Quantum Max Cut on a graph with 8 vertices and 12 edges, with weights

On 8 qubits, hᵢⱼ = (1 − SWAPᵢⱼ)/2 projects on a singlet. Bound the top eigenvalue λ of Σ w hᵢⱼ over the 12 edges:
w = 2 on 1–7, 2–4, 3–4, 4–5, 6–7, 7–8
w = 1 on 1–2, 2–3, 3–7, 4–8, 5–6, 6–8

Bounds are rounded outwards (lower ones down, upper ones up). Percentages come from the printed bounds, and the share of λ that the matching achieves is rounded down.

Any state's score bounds λ from below. A maximum cut, {1,2,3,5,6,8} | {4,7}, misses 1–2, 2–3, 5–6, 6–8, and scores 14/2 as a product state. Singlets on the matching 1–2, 3–4, 5–6, 7–8 leave 1/4 on the other edges, and score 6 + 12/4 = 9.

From above, a star of d edges has Σh ≤ (d+1)/2, so the positive parts of 2⟨h⟩ − 1 form a fractional matching. Its dual, yᵢ + yⱼ ≥ w with y = 2 on {4,7} and 1 on {2,6} (0 elsewhere), gives λ ≤ (18 + 6)/2 = 12.

Squares of Hermitian operators are nonnegative, and expand by h² = h and {hᵢⱼ, hᵢₖ} = (hᵢⱼ + hᵢₖ − hⱼₖ)/2. Images are under (1 5)(2 6)(3 8)(4 7).
  (3 − 2(h₁₂ + h₁₇))² = 9 − 6(h₁₂ + h₁₇) − 2h₂₇, weight 8, 2 images
  (6 − 2(h₁₇ + h₃₇) − 3(h₆₇ + h₇₈))² = 36 − 12(h₁₇ + h₃₇) − 16.5(h₆₇ + h₇₈) − 2h₁₃ − 3(h₁₆ + h₁₈ + h₃₆ + h₃₈) − 4.5h₆₈, weight 4, 2 images
  (3 − 2(h₂₃ + h₂₄ + h₃₄))² = 9 − 6(h₂₃ + h₂₄ + h₃₄), weight 5, 2 images
The weighted sum is ≥ 0, with constant 2×8×9 + 2×4×36 + 2×5×9 = 522. Dropping non-edges, each coefficient of −h should reach 48w:
  1–2, 5–6: 8×6 = 48
  1–7, 4–5: 8×6 + 4×12 = 96
  2–3, 6–8: 4×4.5 + 5×6 = 48
  2–4, 6–7: 4×16.5 + 5×6 = 96
  3–4, 7–8: 4×16.5 + 5×6 = 96
  3–7, 4–8: 4×12 = 48
So λ ≤ 522/48 = 10.875.

Diagonalization certifies 9.93467 ≤ λ ≤ 9.93468. Measured from the lower end, the stars are 21% off and these squares 9.5%. At level k of a hierarchy, a semidefinite program finds the best sum of squares of degree-k polynomials in Paulis or swaps:
  Pauli level 1 (16 moments): λ ≤ 14.0454, 41% off
  swap level 1 (130 moments): λ ≤ 10.2239, 2.9% off
  Pauli level 2 (130 moments): λ ≤ 10.0571, 1.2% off
  swap level 1 plus products of two edges (330 moments, 0.3 s): λ ≤ 9.93468, <0.001% off

Uncertified ⟨h⟩ at swap level 1 (in brackets, the top eigenstate), for one edge of each symmetry class: 0.74 (0.80) on 1–2, 0.66 (0.65) on 1–7, 0.39 (0.53) on 2–3, 0.51 (0.24) on 2–4, 0.57 (0.65) on 3–4, 0.51 (0.55) on 3–7. The relaxation puts 7.526 on the 21 pairs within {1…7}, where a total spin ≥ 1/2 allows (7 − 1)(7 + 3)/8 = 7.5. That constraint with its symmetry images gives 10.2222, closing 1% of the gap.

Total spin 4 scores 0. For each lower total spin S, the top eigenvalue, and its bound from swap level 1 with ⟨hS²⟩ = S(S+1)⟨h⟩ imposed:
  S = 3, irrep [7,1], dimension 8 − 1 = 7: x/2 ≈ 4.752, where x³ − 18x² + 98x − 164 = 0; bound 4.753
  S = 2, irrep [6,2], dimension 28 − 8 = 20: 8.990; bound 9.019
  S = 1, irrep [5,3], dimension 56 − 28 = 28: 9.844; bound 10.024
  S = 0, irrep [4,4], dimension 70 − 56 = 14: 9.935; bound 10.000
Only S = 0 and 1 have bounds reaching λ.

By the printed squares alone, the matching achieves 9/10.875 ≥ 82.7% of λ.